Moment hierarchy for a compass-type model on the doubly decorated diamond lattice, K = (1, 1)

Spins 1/2 with Pauli matrices σ = (X, Y, Z) sit on the infinite diamond lattice with two extra sites in a row on every bond. Its 3D cell has ten sites (A1, A2, B1 to B8), and B6(1,0,0) is B6 shifted by (1,0,0) cells. Each cell's twelve bonds form two symmetry classes:
class 1, K₁ = 1: x-bonds A1–B5, A1–B6(1,0,0), A2–B2, A2–B8; y-bonds A1–B1, A1–B4, A2–B3, A2–B7 (making four-arm stars)
class 2, K₂ = 1: z-bonds B1–B2, B3–B6, B4–B8(0,0,−1), B5–B7(0,1,0) (making dimers)
H = Σ K σᵞᵢσᵞⱼ counts each bond once. Here γ is the bond's own axis. Bound the ground-state energy per site, e.

Bounds and proved ranges are rounded outwards (lower ends down, upper ends up), and a tiny safety margin can shift even round values. Gaps and percentages come from the printed numbers.

Let k₁, k₂ be the means of ⟨σᵞσᵞ⟩ over each class. Then e = 0.8 k₁ + 0.4 k₂. A symmetry that permutes the bonds' axes permutes X, Y and Z with them, by a rotation that includes time reversal if the permutation is odd. Squares give a first bound. Products are symmetrized, so that anticommuting strings cancel, and a string outside H is bounded by ±1.
Call A1 site 0 and B5, B6(1,0,0), B1, B4 sites 1 to 4, with T₁ = X₀X₁+X₀X₂+Y₀Y₃+Y₀Y₄. For V = 2.8 + T₁,
  0 ≤ V² = 7.84 + 5.6 T₁ + T₁².
On average T₁ = 4k₁ and T₁² ≤ 8, so 22.4 k₁ ≥ −15.84.
Call B1 site 0 and A1, B2 sites 1 to 2, with T₁ = Y₀Y₁ and T₂ = Z₀Z₂. For V = 1.4 + T₁ + T₂,
  0 ≤ V² = 1.96 + 2.8 T₁ + 2.8 T₂ + T₁² + 2T₁T₂ + T₂².
On average T₁ = k₁, T₂ = k₂, T₁² = 1, T₁T₂ = 0 and T₂² = 1, so 2.8 k₁ + 2.8 k₂ ≥ −3.96.
Multiplying by 1/56 and 1/7 and adding gives e ≥ −0.8486.

Any state bounds e from above. These repeat a unit along the given cell vectors, perhaps with commuting or disjoint gates on top, so that interval arithmetic can evaluate them on the infinite lattice.
optimized unit | repeated by | e ≤
ten unentangled spins | (1,0,0) (0,1,0) (0,0,1) | −0.6 + 10⁻⁶
ten spins with 12 commuting gates exp(−iθSᶻSᶻ), one a bond, in local axes | (1,0,0) (0,1,0) (0,0,1) | −0.7196
two 10-site clusters | (1,0,0) (0,1,2) (0,1,0) | −0.7120
one 10-site cluster joined by two 4-site and one 2-site gate | (1,0,0) (0,1,0) (0,0,1) | −0.7261

The matrix ⟨P†Q⟩ over any list of operators is positive semidefinite in every state. A ground state averaged over symmetries keeps its energy, so entries can be equated under translations and 16 point operations, and many vanish or coincide by spin symmetries and time reversal. Optimizing over the remaining entries, or moments, is a semidefinite program, whose dual certificate is verified in interval arithmetic. Lists are centred on A1 and B1, with 1 included, and reach is the sum of an operator's sites' distances from the centre, in bonds. For example, with A1, B5, B1, B6(1,0,0) as sites 0 to 3, the matrix's real part includes
P \ Q | X₀ | X₁ | X₃ | iZ₀Y₂
X₀ | 1 | k₁ | k₁ | k₁
X₁ | k₁ | 1 | ⟨X₁X₃⟩ | 0
X₃ | k₁ | ⟨X₁X₃⟩ | 1 | 0
iZ₀Y₂ | k₁ | 0 | 0 | 1

rung | operators added (how many at each centre) | moments | e ≥ | relative gap to −0.7261 | uncertified k₁, k₂ | seconds
1 | X, Y, Z to reach 1 (15+9); H's own bond strings to reach 1 (4+2) | 3 | −0.8486 | 17% | −0.71, −0.71 | <0.1
2 | X, Y, Z to reach 8 (363+309); H's own bond strings to reach 15 (120+102) | 342 | −0.8486 | 17% | −0.71, −0.71 | 0.5
3 | other Pauli strings on bonds to reach 15 (960+816) | 345 | −0.8001 | 10% | −0.62, −0.76 | 0.5
4 | products of spins two steps apart to reach 14 (1530+1125) | 572 | −0.7921 | 9.1% | −0.60, −0.78 | 1
5 | three-spin products to reach 20 (3618+2403) | 894 | −0.7525 | 3.6% | −0.59, −0.69 | 3
6 | three-spin products to reach 23 (4590+4104) | 1041 | −0.7525 | 3.6% | −0.59, −0.69 | 4
Three-spin products live on connected triples.

Starting from rung 5's −0.7525, each group of operators is either dropped or extended by one shell:
operators | e ≥ if dropped | next reach (how many) | moments | e ≥ if extended
X, Y, Z | −0.7525 | not run | – | –
H's own bond strings | −0.7652 | not run | – | –
other Pauli strings on bonds | −0.7525 | not run | – | –
products of spins two steps apart | −0.7536 | not run | – | –
three-spin products | −0.7921 | 21 (4590+3375) | 1022 | −0.7525
Dropping three-spin products costs most, 0.0396 or 150% of that rung's gap. Adding other Pauli strings on bonds gained 0.0485 at first, but none of that is lost by dropping them now.

Rung 5 raises the −0.8486 worked out above to −0.7525, with a separate certificate that isn't printed. So −0.7525 ≤ e ≤ −0.7261, which is 0.1261 to 0.1525 below the unentangled state's −0.6. Diagonalizing 10 sites with periods (1,0,0) (0,1,0) (0,0,1) gives an uncertified −0.7621, which the lower bound rules out for the infinite lattice. Minimizing and maximizing a mean under rung 5 and e ≤ −0.7261 bounds it too.
symmetry-averaged mean | rung 6, uncertified | best trial state | proved range
k₁ | −0.595 | −0.572 | −0.658 to −0.493
k₂ | −0.692 | −0.672 | −0.829 to −0.499

At other values of K₂, rung 5 and a state with commuting gates, its repeating unit and angles chosen afresh for each row, give these bounds, beside the rung's uncertified means:
K₂ | e ≥ | e ≤ | relative gap | k₁ | k₂
0.25 | −0.5824 | −0.5744 | 1.4% | −0.69 | −0.32
0.5 | −0.6266 | −0.5999 | 4.5% | −0.65 | −0.54
0.75 | −0.6859 | −0.6403 | 7.1% | −0.62 | −0.64
1.25 | −0.8237 | −0.7903 | 4.2% | −0.57 | −0.73
1.5 | −0.8987 | −0.8652 | 3.9% | −0.55 | −0.77
2 | −1.0578 | −1.0248 | 3.2% | −0.50 | −0.82